Completing the square for LiH₅⁷⁺ as a centred pentagon

Nucleus 1 (charge 3) is at (0,0,0); nuclei 2–6 (charge 1) are at height z = 0, 0.8 from the z axis, at azimuths 0°, 72°, …, 288°. They are held fixed. An electron in ℝ³, at distances r₁, …, r₆ from them, has H = −½Δ − 3/r₁ − 1/r₂ − … − 1/r₆ in atomic units. We bound its ground energy E from below by an inequality that holds point by point.

Bounds are rounded outwards (lower ones down, upper ones up). Gaps, and the percentages of them closed, come from the printed numbers.

For any real vector field F, ‖∇ψ + Fψ‖² ≥ 0 shows that E is at least the infimum of W = V + ½div F − ½|F|², V being H's potential. With unit vectors uᵢ pointing away from the nuclei, div uᵢ = 2/rᵢ. So F = 3u₁ + u₂ + u₃ + u₄ + u₅ + u₆ cancels V exactly, but reaches |F| = 8 far away and proves only E ≥ −32.

The point group D₅h makes the sites within {2–6} equivalent. The distances are
site | to 1 | to 2 | to 3 | to 4 | to 5 | to 6
1 | 0 | 0.8 | 0.8 | 0.8 | 0.8 | 0.8
2 | 0.8 | 0 | 0.940 | 1.52 | 1.52 | 0.940

Keep those cusps but let F = Σ fᵢuᵢ weaken with tᵢ = rᵢ/(rᵢ + 0.8). Then V + ½div F = Σ [(fᵢ − Zᵢ)/rᵢ + ½uᵢ·∇fᵢ], Zᵢ being the charges. Tuning the coefficients, and then searching among round ones nearby, gives
f₁ = 3 − 2.1t₁ + 3.3t₁² + 4.4t₁(t₂+t₃+t₄+t₅+t₆),
f₂ = 1 − 2.6t₂ − 5.6t₂² + 2.8t₂t₁ + 0.3t₂(t₃+t₆) − 0.3t₂(t₄+t₅),
and the others by symmetry. Far away every t is 1, so Σ fᵢ = 26.2 + 5×(−4.4) = 4.2 and W = −8.82. At some nearer points, in floating point, with W from the two rounded columns before it:
point | all tᵢ | all fᵢ | V + ½div F | ½F² | W
midway 1–2 | 0.33 0.33 0.49 0.59 0.59 0.49 | 6.33 −0.20 −1.20 −1.88 −1.88 −1.20 | −6.938 | 3.430 | −10.368
midway 2–3 | 0.45 0.37 0.37 0.59 0.64 0.59 | 7.79 −0.30 −0.30 −1.77 −2.10 −1.77 | −6.311 | 4.439 | −10.750
midway 2–4 | 0.24 0.49 0.41 0.49 0.56 0.56 | 5.28 −1.29 −0.74 −1.29 −1.80 −1.80 | −6.681 | 4.033 | −10.714
0.8 beyond 2, seen from the centroid | 0.67 0.50 0.66 0.74 0.74 0.66 | 12.76 −0.79 −1.95 −2.57 −2.57 −1.95 | −3.141 | 6.220 | −9.361
At a nucleus W stays finite, but can depend on the direction of approach: −10.83 at 1 and −8.59 ± 1.24 at 2. The lowest value that a search finds is −10.904, at the distances 1.0, 1.1, 1.7, 1.7, 1.1, 0.21 from the nuclei. Points prove nothing between them, so interval arithmetic covers space, up to symmetry, with about 200000 boxes, and proves W ≥ −10.91 in all of them and beyond. Hence E ≥ −10.91.

W is concave in the coefficients, so tuning them is a convex problem. The proved floors below come from unrounded coefficients, tuned with a penalty on their size and a margin far away to spare boxes; the last column is the optimum without those, on sample points and uncertified. If ten million boxes give no proof, the penalty is raised, and the table counts only the last try. Gaps are measured from the top of −10.6667 ≤ E ≤ −10.6597, which 20 Sturmian shells give in 0.9 s.
terms in fᵢ | coefficients | E ≥ | gap/(−E) | boxes | time | optimum
tᵢ | 2 | −13.6 | 28% | 1000 | 0.2 s | −13.5
up to tᵢ² | 4 | −12.4 | 16% | 3000 | 0.2 s | −12.3
up to tᵢ⁴ | 8 | −11.16 | 4.7% | 5000000 | 7.0 s | −11.13
up to tᵢ², tᵢtⱼ | 8 | −10.8 | 1.3% | 1000000 | 4.9 s | −10.79
up to tᵢ³, tᵢtⱼ | 10 | −10.751 | 0.86% | 1000000 | 5.0 s | −10.745
up to tᵢ⁴, tᵢtⱼ, tᵢ²tⱼ, tᵢtⱼ² | 20 | −10.677 | 0.16% | 9000000 | 39 s | −10.671

From the optimum −12.3, two more powers of tᵢ close 71% of the gap, and the products tᵢtⱼ instead close 92%. Leaving out one product and its symmetric partners lowers the optimum −10.79 to −11.06 for t₁t₂ (0.8 apart), −10.84 for t₂t₃ (0.940 apart) and −10.83 for t₂t₄ (1.52 apart).